Temple and Schur bounds for Cu₃Fe as a three-armed star

Site 1 is Fe³⁺ (s = 5/2); sites 2, 3, 4 are Cu²⁺ (s = 1/2). H = Σ J Sᵢ·Sⱼ over 3 bonds (model values, cm⁻¹):
J = 50 on 1–4
J = 40 on 1–3
J = 30 on 1–2
Bound E(S), the lowest energy of total spin S, and find the ground state's spin.

Bounds are rounded outwards (lower ones down, upper ones up). Errors and differences come from the printed numbers.

With S(…) summing spins, H is H₀ = 50 S₁·S₄ + 40 S(1,4)·S₃ + 30 S(1,3,4)·S₂ plus V = −30 S₂·S₃ − 30 S₂·S₄ − 40 S₃·S₄. If S(1,4) and S(1,3,4) have spins a and b, H₀ has Kambe's levels ε = 5 a(a+1) + 5 b(b+1) + 15 S(S+1) − 263.75. Piece by piece,
  −30 S₂·S₃ ≥ −30×(1/2)×(1/2) = −7.5
  −30 S₂·S₄ ≥ −30×(1/2)×(1/2) = −7.5
  −40 S₃·S₄ ≥ −40×(1/2)×(1/2) = −10
So V ≥ −7.5 − 7.5 − 10 = −25.

By Weyl, a sector's nth level is at least its nth ε − 25; ρ is this bound for n = 2. Its first Kambe state has ⟨H⟩ = η ≥ E, where each bond of V adds J × projection factors × the dot product of the groups it joins. V's squared elements w to other states follow from 6j symbols, and only nonzero ones are listed. Temple gives E ≥ η − Σw/(ρ − η) if η < ρ. The Schur complement gives E ≥ L if L < ρ and Σ w/(ε − 25 − L) ≤ η − L.

S = 2, 3 multiplets: (a, b) = (2, 3/2) at ε = −125, (2, 5/2) at −100, (3, 5/2) at −70.
  η = −125 − 30×(−1/5)×(3/4) − 30×(−1/5)×(3/4) − 40×(−1/6)×(−3/2) = −126, and ρ = −125.
  To (2, 5/2) at −100: w = (−6×30 − 30)²×1/150 = 294
  To (3, 5/2) at −70: w = 30²×7/30 = 210
  Temple: E ≥ −126 − 504/1 ≥ −630.0, worse than Weyl's −150.
  Schur: L = −145 works, as 294/20 + 210/50 ≤ 14.7 + 4.2 = 18.9 ≤ 19.

S = 1, 1 multiplet: (a, b) = (2, 3/2) at ε = −185.
  η = −185 − 30×(−1/5)×(−5/4) − 30×(−1/5)×(−5/4) − 40×(−1/6)×(−3/2) = −210, which is E.

Diagonalization certifies −137.59 ≤ E(2) ≤ −137.58. Errors from that upper end, relative to η − E ≈ −126 + 137.58 = 11.58, with Schur and Ritz keeping the lowest Kambe states exactly:
  Weyl: ≥ −150 (107%)
  Temple: ≥ −630.0 (4252%)
  1 state: ≥ −145 (64%), ≤ −126 (100%)
  2 states: ≥ −141.5 (34%), ≤ −132.8 (41%)
Second-order perturbation theory, −126 − 294/25 − 210/55 ≈ −141.6, is too low by 35% of η − E.

For other spins Weyl gives E(3) ≥ −35 from (2, 5/2), E(4) ≥ 150 from (3, 7/2). So S = 1 is lowest, by between −137.59 + 210 = 72.41 and −137.58 + 210 = 72.42 cm⁻¹.